The shared proton in the enol of 2-chloromalonaldehyde

In the enol of 2-chloromalonaldehyde (SMILES O=C/C(Cl)=C\O), let x be the part of the nuclei's displacement that changes sign when the proton moves from one O to the other, and y the accompanying part that does not, in mass-weighted units of 0.417 and 0.663 √u Å. In cm⁻¹, on the whole plane,

H = −97.1 ∂²/∂x² − 38.3 ∂²/∂y² + V(x) + 3870(y − x²)², V = −2786x² + 1712x⁴.

The surface was fitted to MP2/def2-TZVP energies near the valley, for |x| ≤ 1 (rms error 80 cm⁻¹); the rounded numbers define H. With other modes frozen and an approximate barrier, its splittings can be far from the molecule's. Bound the lowest levels that are even and odd in x, E₀ and E₁, and δ = E₁ − E₀. All claims are about this model, not about experiment.

Bounds, including intermediate ones, derived ones and any figure marked "at least", are rounded outwards (lower ones down, upper ones up). Percentages and values of δ come from the printed numbers.

The valley y = x² has minima of −1133.4 at x = ±0.902. At each x, the motion in y is an oscillator with ground energy √(38.3·3870) ≥ 384.994. Replacing it by that number lowers H (Brattsev and Epstein's form of the Born–Oppenheimer bound). The remaining −97.1 d²/dx² + V has certified levels above −518.838 and −425.196, so E₀ and E₁ are at least −133.844 and −40.202.

The same oscillator state, f(x)exp(−a(y − x²)²/2) with a = √(3870/38.3), gives Born and Huang's upper bounds. Its dependence on x adds 2·97.1·ax² ≤ 1952.2x² to V, and the levels are at most 519.638 and 1029.890. Holding the Gaussian at y = 0.28 instead turns V into 303.408 − 4953.2x² + 5582x⁴, and gives 310.693 and 586.380.

For a convergent lower bound, set aside 0.2 of the spring as a fixed oscillator:

3870(y − x²)² = 774(y − 0.28)² + 3096S² − (774/0.8)(x² − 0.28)², S = y − 0.28 − (x² − 0.28)/0.8.

V plus the negative term is about −23423.37 + 6094.2x² + 744.5(x² − 5.6)². So H is two oscillators, with quanta 1538.5 and 344.35, plus squares. Bazley and Fox's S² ≥ SPS, with P the projector on products of N states in x, of one parity, and L in y, and the like for the other square, leaves a finite matrix. The upper ends are Ritz values in (N + 1) × (L + 1) states. Past 8 × 6, each row is the tightest on E₀ of three sizes tried.

N × L | E₀ | E₁ | δ | time
3 × 2 | [−12654, 210] | [−11055, 367] | [−11265, 13021] | 20 ms
4 × 3 | [−9184, 194] | [−7660, 338] | [−7854, 9522] | 30 ms
6 × 4 | [−2779, 188] | [−1290, 330] | [−1478, 3109] | 30 ms
8 × 6 | [185.2, 186.3] | [325.9, 327.2] | [139.6, 142.0] | 40 ms
8 × 11 | [185.955, 186.002] | [326.868, 326.927] | [140.86, 140.98] | 60 ms
11 × 15 | [185.99792, 185.99825] | [326.92237, 326.92278] | [140.92412, 140.92486] | 200 ms

This passes the adiabatic lower bound at 8 × 6. Relative to the zero-point energy 1320, that bound is off by 24%, Born and Huang's by 25% and the fixed Gaussian's by 9.4%. For this model of the enol of 2-chloromalonaldehyde, the best bounds above give 140.92412 ≤ δ ≤ 140.92486. Differences of one-sided bounds are not bounds: the valley alone gives δ ≈ 93.642 (too low), Born and Huang's state gives δ ≈ 510.252 (too high) and the fixed Gaussian gives δ ≈ 275.687 (too high). E₀ lies below the saddle's energy plus the zero-point energy in y, by at least 190.

Gaps and ratios use the printed bounds unless stated. Intermediate decimals and uncertified values are each rounded from full precision.